Ground-state bootstrap of a chain of double wells

On the whole of ℝ³, with ħ = 1, H = ½(p_x² + p_y² + p_z²) + V and
  V = −0.5(x² + y² + z²) + 0.1(x⁴ + y⁴ + z⁴) + 0.5[(x² − y²)² + (y² − z²)²].
Bound the ground energy E₀ on both sides.

Bounds, including derived ones, are rounded outwards (lower ones down, upper ones up). Widths, growth factors and percentages come from the printed numbers, and keep two significant digits.

Expanded, V = 0.6x⁴ − x²y² + 1.1y⁴ − y²z² + 0.6z⁴ − 0.5x² − 0.5y² − 0.5z². The ground state is invariant under z → −z, y → −y, x → −x and (x, z) → (z, x). The partial derivatives of V are
  V_x = 2.4x³ − 2xy² − x
  V_y = −2x²y + 4.4y³ − 2yz² − y
  V_z = −2y²z + 2.4z³ − z
Stationarity, ⟨[H, O]⟩ = 0, gives
  O = xp_x: ⟨p_x²⟩ = 2.4⟨x⁴⟩ − 2⟨x²y²⟩ − ⟨x²⟩
  O = yp_y: ⟨p_y²⟩ = −2⟨x²y²⟩ + 4.4⟨y⁴⟩ − 2⟨y²z²⟩ − ⟨y²⟩
So E₀ = ⟨ε⟩, with ε = 1.8x⁴ − 3x²y² + 3.3y⁴ − 3y²z² + 1.8z⁴ − x² − y² − z².

Every state has ⟨O†O⟩ ≥ 0, and the ground state also has ⟨O†[H, O]⟩ ≥ 0, as O cannot lower its energy. For O = ∂_x + W, with a polynomial W, these are ⟨P⟩ ≥ 0 and ⟨N⟩ ≥ 0, where
  P = xV_x + W² − W_x, N = ½V_xx − 2WV_x + 0.5|∇W|², and likewise in the other variables.

From below:
  O = ∂_x + 0.2x: P₁ = 2.4x⁴ − 2x²y² − 0.96x² − 0.2
  O = ∂_y + 0.2y: P₂ = −2x²y² + 4.4y⁴ − 2y²z² − 0.96y² − 0.2
  O = ∂_z + 0.2z: P₃ = −2y²z² + 2.4z⁴ − 0.96z² − 0.2
  ε − 0.5P₁ − 0.5P₂ − 0.5P₃ = 0.6x⁴ − x²y² + 1.1y⁴ − y²z² + 0.6z⁴ − 0.52x² − 0.52y² − 0.52z² + 0.3
This equals −1.8 + vᵀGv, where the positive pivots of G's Gaussian elimination show that it is a sum of squares:
  v = (z², y², x², 1), G = [0.6, −0.5, 0, −0.26; −0.5, 1.1, −0.5, −0.26; 0, −0.5, 0.6, −0.26; −0.26, −0.26, −0.26, 2.1], pivots ≈ 0.60, 0.68, 0.23, 0.072
Hence E₀ ≥ −1.8.

From above:
  O = ∂_x + 4.3x: N₄ = −20.64x⁴ + 17.2x²y² + 12.2x² − y² + 8.745
  O = ∂_y + 5.8y: N₅ = 23.2x²y² − 51.04y⁴ + 23.2y²z² − x² + 18.2y² − z² + 16.32
  O = ∂_z + 4.3z: N₆ = 17.2y²z² − 20.64z⁴ − y² + 12.2z² + 8.745
  −ε − 0.088N₄ − 0.065N₅ − 0.088N₆ = 0.01632x⁴ − 0.0216x²y² + 0.0176y⁴ − 0.0216y²z² + 0.01632z⁴ − 0.0086x² − 0.007y² − 0.0086z² − 2.59992
This equals −2.7 + vᵀGv:
  v = (z², y², x², 1), G = [0.01632, −0.0108, 0, −0.0043; −0.0108, 0.0176, −0.0108, −0.0035; 0, −0.0108, 0.01632, −0.0043; −0.0043, −0.0035, −0.0043, 0.10008], pivots ≈ 0.016, 0.010, 0.0052, 0.072
Hence E₀ ≤ 2.7.

Give weight 1 to x, y and z and weight 2 to each momentum. Both conditions, for all O up to a total weight, and stationarity, for products of two such O, form a semidefinite program in the moments. Its least and greatest ⟨H⟩ bound E₀, and its duals are checked exactly. The width between the bounds is relative to the zero-point energy, E₀ − min V ≈ 2.79.

constraints | free moments | lower | upper | width | seconds
⟨V⟩ with position moments only | 6 | −1.8751 | none | — | 0.02
weight 2, without ⟨O†[H, O]⟩ ≥ 0 | 6 | −1.73 | none | — | 0.04
weight 2 (13 operators) | 6 | −1.73 | 2.59 | 1.5 | 0.06
weight 3 (32 operators) | 14 | 0.860 | 1.75 | 0.32 | 0.1
weight 4 (71 operators) | 27 | 0.9143 | 1.07 | 0.056 | 0.3
weight 5 (140 operators) | 49 | 0.91849 | 0.9220 | 0.0013 | 1
weight 6 (259 operators) | 81 | 0.918710 | 0.918771 | 2.2×10⁻⁵ | 5
weight 7 (448 operators) | 131 | 0.91872262 | 0.91872379 | 4.2×10⁻⁷ | 34

Trial states give E₀ ≤ 0.966 (Hartree product) and E₀ ≤ 0.91872344 (24 oscillator states a variable). The bootstrap's upper bound passes the first at weight 5.

With constraints left out at weight 5, each bound's distance from the opposite end of the best interval, [0.91872262, 0.91872344], grows by the factor in brackets:

restriction | lower | upper
no O above weight 2 mixes variables | 0.875 (×190) | 1.62 (×210)
⟨O†O⟩ only without momenta | 0.891 (×120) | 1.04 (×37)
⟨O†[H, O]⟩ ≥ 0 only to weight 4, stationarity kept | 0.9143 (×19) | 1.07 (×46)
⟨O†O⟩ only to weight 4 | 0.91805 (×2.9) | 0.940 (×6.5)
no O of weight 5 acts on y | 0.9154 (×14) | 1.004 (×26)

The same constraints bound other means. The further columns are uncertified.

mean of | certified at weight 5 | a loose optimum at weight 2, without ⟨O†[H, O]⟩ ≥ 0 | Hartree product state
x² | [0.5483, 0.5508] | 2.59 | 0.51
y² | [0.4822, 0.4850] | 2.59 | 0.43
x²y² | [0.3316, 0.3364] | 6.72 | 0.22
x²z² | [0.3232, 0.3284] | 6.72 | 0.26
x⁴ | [0.7320, 0.7372] | 6.72 | 0.63
p_x² | [0.5448, 0.5467] | 0.096 | 0.55

O = x − 0.09x³ + 0.1xy² + 0.04xz² has zero mean, ⟨O[H, O]⟩ ≤ 0.4489 and ⟨O²⟩ ≥ 0.5149, so E₁ − E₀ ≤ 0.872 (diagonalization gives 0.863). A Gaussian with variances 0.43, 0.36 and 0.43 gives E₀ ≤ 1.103, above the best upper bound by 6.6% of the zero-point energy. The harmonic approximation min V + ½Σω, with min V ≈ −1.875 and ω ≈ 1.41, 3.46, 5.66, gives 3.39, which is provably too high.